Choosing operators to bound an observable: 5 electrons in 4 orbitals of the radical C=[C]S

The radical C₂H₃S (SMILES C=[C]S, with its heavy atoms numbered from the left). Bond lengths in Å: C1–C2 1.30. We keep 5 electrons in 4 atom-centred combinations of ROHF/def2-SVP orbitals of the doublet, and freeze the other 26. They are 1 = p(S), 2 = p(C1), 3 = p(C2), 4 = sp(C2).

Let a_p and b_p remove an up and a down electron from orbital p, and E_pq = a_p†a_q + b_p†b_q. Then H = Σ h_pq E_pq + ½ Σ (pq|rs) (E_pq E_rs − δ_qr E_ps) is defined by these rounded integrals, with h_pq = h_qp and (pq|rs) = (qp|rs) = (rs|pq). Any others are set to zero. That can drop small repulsion integrals. With that and the rounding, this H is only a model of the active space. Energies are in millihartree.
h11 = −1556, h22 = −1381, h33 = −1763, h44 = −1741, h12 = 9, h13 = −64, h14 = 65, h23 = −139, h24 = 1, h34 = 3
(11|11) = 478, (11|22) = 181, (11|33) = 271, (11|44) = 265, (22|22) = 599, (22|33) = 339, (22|44) = 309, (33|33) = 622, (33|44) = 513, (44|44) = 560
(13|13) = 2, (14|14) = 4, (23|23) = 7, (24|24) = 2, (34|34) = 38
(11|14) = −3, (11|23) = −4, (11|34) = −3, (22|12) = 5, (22|13) = −3, (22|23) = −11, (22|24) = 4, (22|34) = −5, (33|13) = −3, (33|14) = −2, (33|23) = −13, (33|24) = 2, (33|34) = −4, (44|13) = −3, (44|14) = 3, (44|23) = −14, (44|24) = 3, (44|34) = −5
(24|34) = −3

E₀ is the lowest energy of this finite-basis H for 5 electrons with total spin 1/2. ⟨H⟩ is linear in the moments γ_pq = ⟨E_pq⟩ and Γ(pq|rs) = ⟨E_pq E_rs⟩ − δ_qr γ_ps, the spin-free one- and two-electron reduced density matrices (RDMs). As H is real, we can take the state to be real, with γ_pq = γ_qp and Γ(pq|rs) = Γ(rs|pq) = Γ(qp|sr). Minimizing ⟨H⟩ over all values of the moments that meet a chosen set of necessary conditions is a semidefinite program, and gives a lower bound (the variational 2-RDM method, or bootstrap).

Our operators are the excitations E_pq, the triplet excitations M_pq = √6 b_p†a_q, the singlet pairs S_pq = b_q a_p + b_p a_q, the triplet pairs T_pq = √6 a_q a_p, the hole pairs S† and T†, and c_p = √2 a_p and c†. The square roots only clear fractions. Averaging a state over all directions of its spin leaves γ and Γ unchanged, so we always do so, for trial states too. Then γ and Γ determine the averages of our operators' products. Normal ordering gives
⟨E_pq†E_rs⟩ = δ_pr γ_qs + Γ(qp|rs)
⟨S_pq†S_rs⟩ = Γ(pr|qs) + Γ(ps|qr)
For holes, add 2δ_pq w_rs + 2δ_rs w_pq − δ_ps w_rq − δ_rq w_ps to each Γ(pq|rs), where w = δ − γ.

The N-representability conditions that we impose are:
- Sum rules, two for the number of electrons and one for the total spin: Σ γ_pp = 5, Σ_r Γ(pq|rr) = 4γ_pq and Σ Γ(pq|qp) = −4.
- Box bounds: 0 ≤ γ_pp ≤ 2, 0 ≤ Γ(pp|qq) ≤ 4, and any other γ is within ±1 and Γ within ±2.
- ⟨A†A⟩ ≥ 0 for each single operator A above.
- The square O†O has ⟨O†O⟩ ≥ 0 for every real combination O of the operators in a chosen basis, so that their moment matrix ⟨A†B⟩ is positive semidefinite. It has a block for each type of operator, and the constant 1 counts as type E. Complete blocks give the P (S, T), Q (S†, T†) and G (E, M) conditions.

This H is small enough to diagonalize, so we do that first. To make a trial state, we take the main kets of the exact lowest state, and optimize and round their amplitudes. This trial state, which we don't normalize, gives an upper bound. In its kets, pq creates the singlet pair a_p†b_q† + a_q†b_p†, pp creates a_p†b_p†, and a lone p creates a_p†.
ψ = 200|11 23 4⟩ + 130|11 22 4⟩ + 127|11 33 4⟩ + 46|23 44 1⟩ + 36|22 44 1⟩ − 35|12 33 4⟩ + 31|13 22 4⟩ + 28|33 44 1⟩ + 22|11 34 2⟩ − 16|11 33 2⟩ − 16|11 44 2⟩ + 14|11 22 3⟩ − 10|11 44 3⟩ − 5|22 33 1⟩ + 5|22 34 1⟩ + 5|22 44 3⟩ − 5|33 44 2⟩ + 4|22 33 4⟩
Its energy is U ≈ −5211.520, and its correlation energy, counted from the determinant of its most occupied natural orbitals, is 27. The orbitals hold 1.91, 1.03, 1.01 and 1.05 electrons. By the gap we mean U minus the lower bound, and by a gain or loss a rise or fall of the lower bound. We also solve with complete blocks beforehand, and use that bound and E₀ to judge our progress and decide when to stop.

We want to bound X = γ33 in the lowest state with this number and spin. It is the number of electrons in orbital 3, and is 1.011 in ψ. That lowest state has ⟨H⟩ ≤ U, so we add that to the conditions, and find the least and the greatest X that they allow. We start from 28 operators, add 2 by a greedy search for the energy's bound, and drop 6 that add little to it. That gives this basis:
Complete blocks: M, T†
Block S†: S22†, S23†

We first find the interval that complete blocks allow, so that we can stop if ours gets nearly as narrow. At each step we look for single operators or groups of up to three that would rule out the solution at either end, and shortlist them by cheap estimates that use ψ. We try each candidate by solving for both ends again, and keep the one that narrows the interval most per operator. Those that we show or work through are picked afterwards: the winner, the best for each end and for the energy, and a sample that favours the better ones. We give each with the lowest eigenvalue that its block would have at each end's solution, and with what it would gain for the energy's own lower bound. The ends are rounded outwards, and their rises and falls follow from the rounded ends. Choices are made before rounding, and ties or very near ties are broken arbitrarily. Gains, losses and computed bounds follow from the rounded gaps, so a very small gain or loss shows as zero. Moments, matrix entries, weights and other diagnostics are each rounded from unrounded values, so they can disagree in the last digits, or show as zero when small. Numbers are computed in floating point unless they are called proved. Proved bounds are also rounded outwards, and the proof rounds U up. By the minimizer we mean the optimal moments, taken near their analytic centre if they aren't unique.

Step 1. Now 0.764 ≤ X ≤ 1.243, and the gap is 17.85. We try 14 candidates, and show 7.
The solution with the least X has γ44 = 1.26 (1.05 in ψ), Γ(24|24) = −0.21 (0.00 in ψ; coefficient 2 in ⟨H⟩, counting every term with this moment), γ22 = 1.06, Γ(22|22) = 0.23 and Γ(44|44) = 0.52. For O = S44† + 0.8 S22†,
⟨O†O⟩ = [4 − 4γ44 + 2Γ(44|44)] + 0.64[4 − 4γ22 + 2Γ(22|22)] + 3.2Γ(24|24) = 0.00 + 0.14 − 0.67 = −0.53, against 0.37 in ψ.
add | eigenvalue at the least X | at the greatest | rise of the least X | fall of the greatest | gain for the energy
S22, S23 | −0.21 | −0.28 | 0.035 | 0.027 | 1.89
S11† | −0.064 | −0.039 | 0.001 | 0.002 | 0.26
S13† | −0.0041 | −0.000034 | 0.001 | 0.000 | 0.00
S24† | −0.0019 | −0.00077 | 0.000 | 0.000 | 0.07
S33† | −0.00018 | −0.000001 | 0.000 | 0.000 | 0.17
S34†, S44† | −0.52 | −0.33 | 0.043 | 0.054 | 5.58
S44† | −0.52 | −0.18 | 0.041 | 0.022 | 4.64
We keep S44†, which puts a singlet pair into sp(C2).

Step 2. Now 0.805 ≤ X ≤ 1.221, and the gap is 13.21. We try 13 candidates, and show 7.
The solution with the greatest X has γ34 = 0.19 (0.05 in ψ; coefficient 6 in ⟨H⟩), Γ(44|44) = 0.01 (0.12 in ψ), γ33 = 1.22, γ44 = 1.000, Γ(33|44) = 1.12, Γ(34|43) = −0.62 and Γ(34|44) = −0.02. For O = S44† + 0.7 S34†,
⟨O†O⟩ = [4 − 4γ44 + 2Γ(44|44)] + 0.49[2 − γ33 − γ44 + Γ(33|44) + Γ(34|43)] + 1.4[2Γ(34|44) − 2γ34] = 0.02 + 0.14 − 0.59 = −0.43, against 0.086 in ψ.
add | at the least | at the greatest | rise | fall | energy
S12, S22, S23 | −0.14 | −0.25 | 0.032 | 0.039 | 2.03
S14, S44 | 0.42 | −0.16 | 0.000 | 0.011 | 0.00
S22, S23 | −0.13 | −0.24 | 0.019 | 0.031 | 0.88
S22, S23, S44 | −0.14 | −0.29 | 0.023 | 0.039 | 1.58
S14† | −0.051 | −0.10 | 0.002 | 0.012 | 0.11
S33† | −0.074 | −0.076 | 0.005 | 0.006 | 0.45
S34† | −0.018 | −0.31 | 0.002 | 0.032 | 0.94
We keep S34†, which puts a singlet pair into p(C2) and sp(C2).

Step 3. Now 0.807 ≤ X ≤ 1.189, and the gap is 12.27. We try 12 candidates, and show 6.
The solution with the greatest X has Γ(22|22) = 0.11 (0.35 in ψ), Γ(22|23) = 0.39, Γ(22|33) = 0.80 and Γ(23|32) = 0.47. For O = S22 − 0.5 S23,
⟨O†O⟩ = 2Γ(22|22) + 0.25[Γ(22|33) + Γ(23|32)] − 2Γ(22|23) = 0.22 + 0.32 − 0.78 = −0.24, against 0.087 in ψ.
add | at the least | at the greatest | rise | fall | energy
S12, S22, S23 | −0.14 | −0.21 | 0.031 | 0.013 | 1.58
S22, S23 | −0.13 | −0.20 | 0.018 | 0.012 | 0.68
S22, S23, S44 | −0.13 | −0.23 | 0.023 | 0.015 | 1.20
S22, S33 | −0.053 | 0.019 | 0.004 | 0.000 | 0.00
S11† | −0.036 | −0.070 | 0.002 | 0.004 | 0.44
S33† | −0.10 | −0.044 | 0.006 | 0.004 | 0.81
We keep S22 and S23.

Step 4. Now 0.825 ≤ X ≤ 1.177, and the gap is 11.59. We try 20 candidates, and show 10.
The solution with the greatest X has γ33 = 1.177 (1.01 in ψ), Γ(34|34) = −0.076 (0.00 in ψ; coefficient 38 in ⟨H⟩), γ22 = 0.90, γ44 = 1.042, Γ(22|22) = 0.19, Γ(23|23) = 0.256, Γ(24|24) = −0.041, Γ(33|33) = 0.501 and Γ(44|44) = 0.10. For O = S33† + 0.8 S44† − 0.5 S22†,
⟨O†O⟩ = [4 − 4γ33 + 2Γ(33|33)] + 0.64[4 − 4γ44 + 2Γ(44|44)] + 0.25[4 − 4γ22 + 2Γ(22|22)] + 3.2Γ(34|34) − 2Γ(23|23) − 1.6Γ(24|24) = 0.294 + 0.020 + 0.195 − 0.243 − 0.512 + 0.066 = −0.180, against 0.20 in ψ.
add | at the least | at the greatest | rise | fall | energy
S12 | −0.032 | −0.018 | 0.013 | 0.001 | 0.90
S13 | −0.020 | −0.012 | 0.009 | 0.001 | 0.50
S14, S33, S44 | −0.16 | −0.19 | 0.024 | 0.012 | 2.03
S24, S33, S44 | −0.12 | −0.11 | 0.023 | 0.008 | 1.87
S33, S44 | −0.11 | −0.11 | 0.023 | 0.008 | 1.87
S11† | −0.046 | −0.082 | 0.003 | 0.003 | 0.39
S12† | −0.032 | −0.0077 | 0.004 | 0.000 | 0.36
S13† | −0.017 | −0.032 | 0.005 | 0.006 | 1.01
S24† | −0.031 | −0.019 | 0.003 | 0.000 | 0.26
S33† | −0.076 | −0.14 | 0.005 | 0.009 | 0.96
We keep S33 and S44.

Step 5. Now 0.848 ≤ X ≤ 1.169, and the gap is 9.72. We try 20 candidates, and show 9.
The solution with the greatest X has γ33 = 1.169 (1.01 in ψ), γ22 = 0.896, γ44 = 1.051, Γ(22|22) = 0.19, Γ(23|23) = 0.264, Γ(24|24) = −0.007, Γ(33|33) = 0.481, Γ(34|34) = −0.046 and Γ(44|44) = 0.11. For O = S33† + 0.8 S44† − 0.6 S22†,
⟨O†O⟩ = [4 − 4γ33 + 2Γ(33|33)] + 0.64[4 − 4γ44 + 2Γ(44|44)] + 0.36[4 − 4γ22 + 2Γ(22|22)] + 3.2Γ(34|34) − 2.4Γ(23|23) − 1.92Γ(24|24) = 0.286 + 0.010 + 0.287 − 0.147 − 0.634 + 0.013 = −0.185, against 0.15 in ψ.
add | at the least | at the greatest | rise | fall | energy
E11, E12, E13 | −0.024 | −0.010 | 0.007 | 0.001 | 0.73
E14, E22, E34 | −0.020 | −0.022 | 0.006 | 0.004 | 1.14
E24, E31, E34 | 0.081 | −0.038 | 0.000 | 0.001 | 0.00
S12 | −0.044 | −0.0075 | 0.014 | 0.000 | 0.87
S13 | −0.036 | −0.0052 | 0.009 | 0.000 | 0.51
S13, S14, S34 | −0.069 | −0.10 | 0.024 | 0.012 | 1.96
S14† | −0.075 | −0.036 | 0.008 | 0.002 | 0.78
S24† | −0.040 | −0.047 | 0.001 | 0.004 | 0.23
S33† | −0.053 | −0.13 | 0.006 | 0.017 | 1.58
We keep S33†, which puts a singlet pair into p(C2).

Step 6. Now 0.854 ≤ X ≤ 1.152, and the gap is 8.14. We try 19 candidates, and show 10.
The solution with the least X has γ33 = 0.855 (1.01 in ψ), γ22 = 1.13, Γ(13|22) = 0.32, Γ(13|31) = −0.819 and Γ(22|22) = 0.44. For O = E13 − 0.2 E22,
⟨O†O⟩ = [γ33 + Γ(13|31)] + 0.04[γ22 + Γ(22|22)] − 0.4Γ(13|22) = 0.036 + 0.063 − 0.128 = −0.029, against 0.027 in ψ.
add | at the least | at the greatest | rise | fall | energy
E13, E22 | −0.029 | −0.0041 | 0.004 | 0.000 | 0.27
S11 | −0.0015 | −0.0014 | 0.001 | 0.001 | 0.10
S12 | −0.038 | −0.016 | 0.012 | 0.005 | 0.59
S12, S24 | −0.051 | −0.026 | 0.023 | 0.011 | 1.46
S12, S34 | −0.045 | −0.026 | 0.022 | 0.013 | 1.66
S24 | −0.00045 | −0.00063 | 0.000 | 0.000 | 0.03
S11†, S24† | −0.081 | −0.090 | 0.012 | 0.013 | 1.30
S12† | −0.063 | −0.029 | 0.009 | 0.007 | 0.85
S12†, S14†, S24† | −0.12 | −0.085 | 0.038 | 0.029 | 3.27
S13† | −0.038 | −0.050 | 0.011 | 0.017 | 1.53
We keep S13†, which puts a singlet pair into p(S) and p(C2).

Step 7. Now 0.865 ≤ X ≤ 1.135, and the gap is 6.61. We try 18 candidates, and show 7.
The solution with the greatest X has γ44 = 1.073 (1.054 in ψ) and Γ(14|44) = −0.254 (−0.223 in ψ; coefficient 6 in ⟨H⟩). For A = S44†, B = S11†, C = S14† and D = S24†,
⟨A†A⟩ = 4 − 4γ44 + 2Γ(44|44) = 0.02
⟨A†B⟩ = 2Γ(14|14) = −0.05, ⟨B†B⟩ = 4 − 4γ11 + 2Γ(11|11) = 0
⟨A†C⟩ = −2γ14 + 2Γ(14|44) = 0.00, ⟨B†C⟩ = −2γ14 + 2Γ(11|14) = 0.01, ⟨C†C⟩ = 2 − γ11 − γ44 + Γ(11|44) + Γ(14|41) = 0.03
⟨A†D⟩ = −2γ24 + 2Γ(24|44) = 0.20, ⟨B†D⟩ = 2Γ(12|14) = 0.04, ⟨C†D⟩ = −γ12 + Γ(12|44) + Γ(14|42) = 0.19, ⟨D†D⟩ = 2 − γ22 − γ44 + Γ(22|44) + Γ(24|42) = 0.70
So O = A + 0.6B + 0.6C − 0.4D has ⟨O†O⟩ = −0.18, against 0.010 in ψ.
add | at the least | at the greatest | rise | fall | energy
S11 | −0.0016 | −0.0015 | 0.001 | 0.000 | 0.08
S12 | −0.037 | −0.013 | 0.010 | 0.004 | 0.33
S13 | −0.032 | −0.0016 | 0.009 | 0.000 | 0.18
S13, S24 | −0.051 | −0.014 | 0.022 | 0.002 | 0.97
S11† | −0.058 | −0.067 | 0.005 | 0.003 | 0.39
S11†, S14†, S24† | −0.14 | −0.10 | 0.032 | 0.020 | 2.39
S24† | −0.10 | −0.064 | 0.008 | 0.005 | 0.63
We keep S11†, S14† and S24†.

Step 8. Now 0.897 ≤ X ≤ 1.115, and the gap is 4.22. We try 12 candidates, and show 5.
The solution with the least X has γ44 = 1.11 (1.05 in ψ) and γ22 = 1.11 (1.03 in ψ). For A = S12†, B = S44† and C = S33†,
⟨A†A⟩ = 2 − γ11 − γ22 + Γ(11|22) + Γ(12|21) = 0.035
⟨A†B⟩ = 2Γ(14|24) = 0.028, ⟨B†B⟩ = 4 − 4γ44 + 2Γ(44|44) = 0.009
⟨A†C⟩ = 2Γ(13|23) = 0.16, ⟨B†C⟩ = 2Γ(34|34) = −0.01, ⟨C†C⟩ = 4 − 4γ33 + 2Γ(33|33) = 0.87
So O = A − B − 0.2C has ⟨O†O⟩ = −0.045, against 0.0065 in ψ.
add | at the least | at the greatest | rise | fall | energy
S11, S13, S34 | −0.032 | −0.017 | 0.011 | 0.008 | 0.55
S11, S14, S34 | −0.0022 | −0.021 | 0.001 | 0.002 | 0.08
S14, S34 | −0.0022 | −0.017 | 0.001 | 0.002 | 0.08
S24 | −0.000026 | −0.00015 | 0.000 | 0.000 | 0.00
S12† | −0.030 | −0.014 | 0.009 | 0.005 | 0.50
We keep S12†, which puts a singlet pair into p(S) and p(C1).

Step 9. Now 0.906 ≤ X ≤ 1.110, and the gap is 3.72. We try 11 candidates, and show 8.
The solution with the least X has Γ(22|23) = 0.52 (0.47 in ψ; coefficient −22 in ⟨H⟩). For A = S22, B = S23 and C = S12,
⟨A†A⟩ = 2Γ(22|22) = 0.834
⟨A†B⟩ = 2Γ(22|23) = 1.034, ⟨B†B⟩ = Γ(22|33) + Γ(23|32) = 1.308
⟨A†C⟩ = 2Γ(12|22) = −0.180, ⟨B†C⟩ = Γ(12|23) + Γ(13|22) = 0.014, ⟨C†C⟩ = Γ(11|22) + Γ(12|21) = 1.05
So O = A − 0.8B + 0.2C has ⟨O†O⟩ = −0.018, against 0.022 in ψ.
add | at the least | at the greatest | rise | fall | energy
S11 | −0.00028 | −0.00037 | 0.001 | 0.001 | 0.02
S11, S13, S34 | −0.029 | −0.014 | 0.009 | 0.008 | 0.46
S12 | −0.017 | −0.0064 | 0.006 | 0.004 | 0.24
S13, S14 | −0.016 | −0.010 | 0.006 | 0.003 | 0.28
S13, S24, S34 | −0.027 | −0.015 | 0.010 | 0.007 | 0.46
S13, S34 | −0.026 | −0.011 | 0.007 | 0.006 | 0.35
S14 | −0.0027 | −0.0057 | 0.001 | 0.001 | 0.09
S14, S34 | −0.0035 | −0.010 | 0.001 | 0.001 | 0.09
We keep S12, which takes a singlet pair from p(S) and p(C1).

Step 10. Now 0.912 ≤ X ≤ 1.106, and the gap is 3.48. We try 11 candidates, and show 7.
The solution with the greatest X has Γ(14|22) = −0.29 (−0.25 in ψ; coefficient 0 in ⟨H⟩). For A = E14, B = E34 and C = E22,
⟨A†A⟩ = γ44 + Γ(14|41) = 0.09712
⟨A†B⟩ = Γ(14|43) = −0.10668, ⟨B†B⟩ = γ44 + Γ(34|43) = 0.3560
⟨A†C⟩ = Γ(14|22) = −0.2938, ⟨B†C⟩ = Γ(22|34) = 0.0474, ⟨C†C⟩ = γ22 + Γ(22|22) = 1.1988
So O = A + 0.27B + 0.23C has ⟨O†O⟩ = −0.00038, against 0.018 in ψ.
add | at the least | at the greatest | rise | fall | energy
E14, E22, E34 | 0.0014 | −0.00038 | 0.000 | 0.000 | 0.00
S11, S14, S34 | −0.011 | −0.014 | 0.004 | 0.004 | 0.30
S13 | −0.00084 | −0.00011 | 0.000 | 0.000 | 0.01
S34 | −0.0056 | −0.0050 | 0.002 | 0.002 | 0.18
S14, S24, S34 | −0.036 | −0.020 | 0.008 | 0.005 | 0.43
S24 | −0.0021 | −0.00046 | 0.000 | 0.000 | 0.02
S24, S34 | −0.022 | −0.010 | 0.005 | 0.005 | 0.33
We keep S34, which takes a singlet pair from p(C2) and sp(C2).

Step 11. Now 0.914 ≤ X ≤ 1.104, and the gap is 3.30. We try 10 candidates, and show 5.
The solution with the least X has γ33 = 0.91 (1.01 in ψ). For A = E43, B = E42 and C = E44,
⟨A†A⟩ = γ33 + Γ(34|43) = 0.2982
⟨A†B⟩ = γ23 + Γ(24|43) = 0.4372, ⟨B†B⟩ = γ22 + Γ(24|42) = 0.6375
⟨A†C⟩ = γ34 + Γ(34|44) = 0.115, ⟨B†C⟩ = γ24 + Γ(24|44) = 0.116, ⟨C†C⟩ = γ44 + Γ(44|44) = 1.27
So O = A − 0.7B − 0.03C has ⟨O†O⟩ = −0.0024, against 0.072 in ψ.
add | at the least | at the greatest | rise | fall | energy
E42, E43, E44 | −0.0018 | 0.032 | 0.000 | 0.000 | 0.00
S11, S14, S24 | −0.038 | −0.024 | 0.008 | 0.004 | 0.34
S13 | −0.0035 | −0.0033 | 0.001 | 0.003 | 0.10
S14, S24 | −0.034 | −0.019 | 0.006 | 0.003 | 0.25
S24 | −0.021 | −0.0067 | 0.003 | 0.003 | 0.15
We keep S24, which takes a singlet pair from p(C1) and sp(C2).

Step 12. Now 0.917 ≤ X ≤ 1.101, and the gap is 3.15. We try 6 candidates.
The solution with the least X has Γ(33|33) = 0.25 (0.34 in ψ). For A = S33, B = S22, C = S13 and D = S24,
⟨A†A⟩ = 2Γ(33|33) = 0.4981
⟨A†B⟩ = 2Γ(23|23) = 0.5868, ⟨B†B⟩ = 2Γ(22|22) = 0.8570
⟨A†C⟩ = 2Γ(13|33) = 0.2044, ⟨B†C⟩ = 2Γ(12|32) = −0.1037, ⟨C†C⟩ = Γ(11|33) + Γ(13|31) = 0.896
⟨A†D⟩ = 2Γ(23|43) = 0.079, ⟨B†D⟩ = 2Γ(22|24) = 0.039, ⟨C†D⟩ = Γ(12|34) + Γ(14|32) = −0.165, ⟨D†D⟩ = Γ(22|44) + Γ(24|42) = 0.75
So O = A − 0.7B − 0.34C − 0.14D has ⟨O†O⟩ = −0.0037, against 0.051 in ψ.
add | at the least | at the greatest | rise | fall | energy
E14, E22, E34 | 0.0010 | −0.00081 | 0.000 | 0.000 | 0.00
S11 | −0.0011 | −0.00076 | 0.000 | 0.000 | 0.03
S13 | −0.0059 | −0.0032 | 0.002 | 0.001 | 0.08
S11, S13, S14 | −0.034 | −0.018 | 0.006 | 0.003 | 0.31
S11, S14 | −0.028 | −0.013 | 0.005 | 0.001 | 0.19
S14 | −0.023 | −0.0080 | 0.003 | 0.000 | 0.10
We keep S13, which takes a singlet pair from p(S) and p(C2).

Step 13. Now 0.919 ≤ X ≤ 1.100, and the gap is 3.07. We try 4 candidates.
The solution with the greatest X has Γ(14|22) = −0.30 (−0.25 in ψ; coefficient 0 in ⟨H⟩). For A = E14, B = E34 and C = E22,
⟨A†A⟩ = γ44 + Γ(14|41) = 0.0999
⟨A†B⟩ = Γ(14|43) = −0.1119, ⟨B†B⟩ = γ44 + Γ(34|43) = 0.377
⟨A†C⟩ = Γ(14|22) = −0.2997, ⟨B†C⟩ = Γ(22|34) = 0.045, ⟨C†C⟩ = γ22 + Γ(22|22) = 1.213
So O = A + 0.27B + 0.24C has ⟨O†O⟩ = −0.0012, against 0.020 in ψ.
add | at the least | at the greatest | rise | fall | energy
E14, E22, E34 | 0.0006 | −0.0010 | 0.000 | 0.001 | 0.00
S11 | −0.00066 | −0.000031 | 0.000 | 0.000 | 0.00
S11, S14 | −0.030 | −0.019 | 0.004 | 0.002 | 0.23
S14 | −0.021 | −0.010 | 0.003 | 0.001 | 0.12
We keep S11 and S14.

We have added 18 operators. We stop here, because our limited search finds no candidate that gains much per operator, though a wider one might. A greedy search for the energy's bound, in which we allow larger groups, would have added the same ones.
basis | least X | greatest X | energy's gap
chosen for X | 0.923 | 1.098 | 2.837
complete | 0.955 | 1.067 | 1.186

For a proof, we bound H + fX from below with our basis, where 1/|f| is about the multiplier of the energy condition at each end. The certificates, rounded to rational numbers and verified in exact arithmetic, prove that in every state with this number and spin:
⟨H⟩ + 66X ≥ −5150.55, so ⟨H⟩ ≤ −5211.52 gives X ≥ 0.923.
⟨H⟩ − 65X ≥ −5282.83, so ⟨H⟩ ≤ −5211.52 gives X ≤ 1.098.
So we have proved 0.923 ≤ X ≤ 1.098 in the lowest state of this H with this number and spin. The exact state from our earlier diagonalization has X ≈ 1.012.